From D towards DQG, one inequality at a time: SiF, (5e, 4o)

The bond length is set to 1.64 Å. H is the Coulomb Hamiltonian of 5 electrons in the 4 natural orbitals of a ²B₁ CASSCF/cc-pVDZ solution, with 9 inner orbitals (7 a₁, 1 b₁, 1 b₂) kept full. This finite model is defined by its integrals in double precision, and its lower bounds say nothing about the continuum.

Orbitals (C2v labels; outer means beyond the valence shells):
1 (b₁), 2 (b₂): F 2pπ
3 (b₁): Si 3pπ
4 (b₂): partly outer F pπ

The determinant Φ with occupations |2210⟩ and unpaired spins up lies at −388.3546 hartree. E is H's lowest doublet eigenvalue, in millihartree (mEh) from there, and −E will be called the correlation energy. Starting from the D lower bound, how much does each short violated inequality of type Q or G buy?

Energy bounds are rounded outwards (lower ones down, upper ones up). The gaps and percentages that follow come from the printed numbers.

⟨H⟩ is linear in the one- and two-electron density matrices (the moments), so its minimum under conditions that every state obeys is a lower bound, here certified in interval arithmetic. The minimizing moments are called the optimum. With annihilators a, occupations n = a†a and their total N, ⟨B†B⟩ ≥ 0 for any linear combination B of monomials aa (D), a†a† (Q) or a†a (G). With S_z = S = 1/2, the sum rules are ⟨X(N↑ − 3)⟩ = ⟨X(N↓ − 2)⟩ = ⟨XS₊⟩ = 0 for X = 1 or a†a.

Full CI (10 ²B₁ functions) gives a state Ψ with the leading weights |2210⟩ 0.992, |2012⟩ 0.0063, |1121⟩ 0.0014 and occupations 1.998, 1.986, 1.001, 0.014. Ψ proves E ≤ −17.2090 and is numerically exact, so a lower bound's gap to that is its own slack. D gives E ≥ −935.3, a gap of 5335% of the correlation energy, and DQG gives E ≥ −17.2388 (0.17%, in 0.05 s). Each step below finds a few monomials that expose a violation in the last optimum, imposes the condition on all their combinations (a small block of its matrix), and minimizes again. Progress is given as a share of the way from D to DQG. Moments are uncertified, and those of the D optimum include the occupations 0.421, 2.178, 2.079, 0.322.

Step 1. The optimum violates G on orbitals 2 [F 2pπ] and 3 [Si 3pπ]. For B = a†₂↑a₃↓, B†B = (1−n₂↑)n₃↓ = n₃↓ − n₂↑n₃↓ has the mean 0.001 in Ψ, but −1.314 in that optimum. Then E ≥ −753.2, up by 182.1, and 20% of the way.

Step 2. The optimum violates G on orbitals 2 [F 2pπ] and 3 [Si 3pπ]. For B = a†₃↑a₂↓, B†B = n₂↓(1−n₃↑) = n₂↓ − n₂↓n₃↑ has the rounded mean 0.000 in Ψ, but −1.126 in that optimum. Then E ≥ −684.1, up by 69.1, and 27% of the way.

Step 3. The optimum violates G on orbitals 1, 2 [F 2pπ] and 3 [Si 3pπ]. Take B₁ = a†₃↑a₂↓ and B₂ = a†₁↑a₂↓.
rounded mean of | Ψ | after step 2
B₁†B₁ = n₂↓(1−n₃↑) = n₂↓ − n₂↓n₃↑ | 0.000 | 0.000
B₂†B₂ = (1−n₁↑)n₂↓ = n₂↓ − n₁↑n₂↓ | 0.000 | −0.182
B₁†B₂ = −n₂↓a†₁↑a₃↑ | 0.000 | 0.940
The last column's −0.182 for B₂ is already impossible, and the cross term makes it worse. For B = B₁ − B₂, ⟨B†B⟩ = 0.000 − 0.182 − 2×0.940 = −2.062, against 0.000 in Ψ. Then E ≥ −615.5, up by 68.6, and 35% of the way.

Step 4. The optimum violates G on orbitals 1, 2 [F 2pπ]. For B = a†₂↑a₁↑, B†B = n₁↑(1−n₂↑) = n₁↑ − n₁↑n₂↑ has the mean 0.007 in Ψ, but −0.852 in that optimum. Then E ≥ −586.2, up by 29.3, and 38% of the way.

Step 5. The optimum violates G on orbitals 1, 2 [F 2pπ] and 3 [Si 3pπ]. Take B₁ = a†₁↓a₂↓ and B₂ = a†₂↑a₃↑.
rounded mean of | Ψ | after step 4
B₁†B₁ = (1−n₁↓)n₂↓ = n₂↓ − n₁↓n₂↓ | 0.001 | 0.172
B₂†B₂ = (1−n₂↑)n₃↑ = n₃↑ − n₂↑n₃↑ | 0.007 | 0.084
B₁†B₂ = a†₂↓a₁↓a†₂↑a₃↑ = −a†₂↑a†₂↓a₃↑a₁↓ | 0.000 | 0.831
In the last column the cross term's size exceeds the Cauchy–Schwarz limit √(0.172×0.084) = 0.120. For B = B₁ − B₂, ⟨B†B⟩ = 0.172 + 0.084 − 2×0.831 = −1.406, against 0.008 in Ψ. Then E ≥ −580.7, up by 5.5, and 39% of the way.

Step 6. The optimum violates G on orbitals 1, 2 [F 2pπ] and 3 [Si 3pπ]. Take B₁ = a†₁↑a₂↓ and B₂ = a†₂↑a₃↓.
rounded mean of | Ψ | after step 5
B₁†B₁ = (1−n₁↑)n₂↓ = n₂↓ − n₁↑n₂↓ | 0.000 | 0.219
B₂†B₂ = (1−n₂↑)n₃↓ = n₃↓ − n₂↑n₃↓ | 0.001 | 0.000
B₁†B₂ = a†₂↓a₁↑a†₂↑a₃↓ = −a†₂↑a†₂↓a₃↓a₁↑ | 0.000 | −0.853
In the last column B₂ has a mean square of about zero, which by Cauchy–Schwarz leaves no room for such a cross term. For B = B₁ + B₂, ⟨B†B⟩ = 0.219 + 0.000 − 2×0.853 = −1.487, against 0.001 in Ψ. Then E ≥ −571.8, up by 8.9, and 40% of the way.

Step 7. The optimum violates G on orbitals 1 [F 2pπ] and 3 [Si 3pπ]. For B = a†₃↑a₁↓, B†B = n₁↓(1−n₃↑) = n₁↓ − n₁↓n₃↑ has the rounded mean 0.000 in Ψ, but −0.596 in that optimum. Then E ≥ −526.2, up by 45.6, and 45% of the way.

Step 8. The optimum violates G on orbitals 1 [F 2pπ] and 3 [Si 3pπ]. For B = a†₁↑a₃↓, B†B = (1−n₁↑)n₃↓ = n₃↓ − n₁↑n₃↓ has the rounded mean 0.000 in Ψ, but −0.450 in that optimum. Then E ≥ −491.0, up by 35.2, and 48% of the way.

Step 9. The optimum violates G on orbitals 1 [F 2pπ] and 3 [Si 3pπ]. Take B₁ = a†₃↑a₁↓ and B₂ = a†₁↑a₁↓.
rounded mean of | Ψ | after step 8
B₁†B₁ = n₁↓(1−n₃↑) = n₁↓ − n₁↓n₃↑ | 0.000 | 0.000
B₂†B₂ = (1−n₁↑)n₁↓ = n₁↓ − n₁↑n₁↓ | 0.000 | −0.060
B₁†B₂ = −n₁↓a†₁↑a₃↑ | 0.000 | 0.488
The last column's −0.060 for B₂ is already impossible, and the cross term makes it worse. For B = B₁ − B₂, ⟨B†B⟩ = 0.000 − 0.060 − 2×0.488 = −1.036, against 0.000 in Ψ. Then E ≥ −442.6, up by 48.4, and 54% of the way.

Step 10. The optimum violates G on orbitals 1, 2 [F 2pπ]. Take B₁ = a†₁↑a₂↓ and B₂ = a†₂↑a₁↓.
rounded mean of | Ψ | after step 9
B₁†B₁ = (1−n₁↑)n₂↓ = n₂↓ − n₁↑n₂↓ | 0.000 | 0.000
B₂†B₂ = n₁↓(1−n₂↑) = n₁↓ − n₁↓n₂↑ | 0.006 | −0.021
B₁†B₂ = a†₂↓a₁↑a†₂↑a₁↓ = −a†₂↑a†₂↓a₁↓a₁↑ | −0.001 | 0.525
The last column's −0.021 for B₂ is already impossible, and the cross term makes it worse. For B = B₁ − B₂, ⟨B†B⟩ = 0.000 − 0.021 − 2×0.525 = −1.071, against 0.008 in Ψ. Then E ≥ −422.0, up by 20.6, and 56% of the way.

Some later steps, taken in the same way:
step | type | the block's lowest eigenvalue | E ≥ | of the way | gap over −E
15 | G | −0.40 | −166.3 | 84% | 866%
20 | Q | −0.17 | −102.0 | 91% | 493%
30 | G | −0.039 | −36.5 | 98% | 112%
40 | G | −0.0082 | −28.5 | 99% | 66%

At step 10, withdrawing the block of step 1, 2, 3, 4, 5, 6, 7, 8, 9 or 10 would cost under 0.1, under 0.1, 80.1, 15.4, 4.4, 0.6, under 0.1, 42.8, 56.9 or 20.6 mEh. After step 40, the whole matrices still have an eigenvalue of −0.015 in Q and −0.027 in G.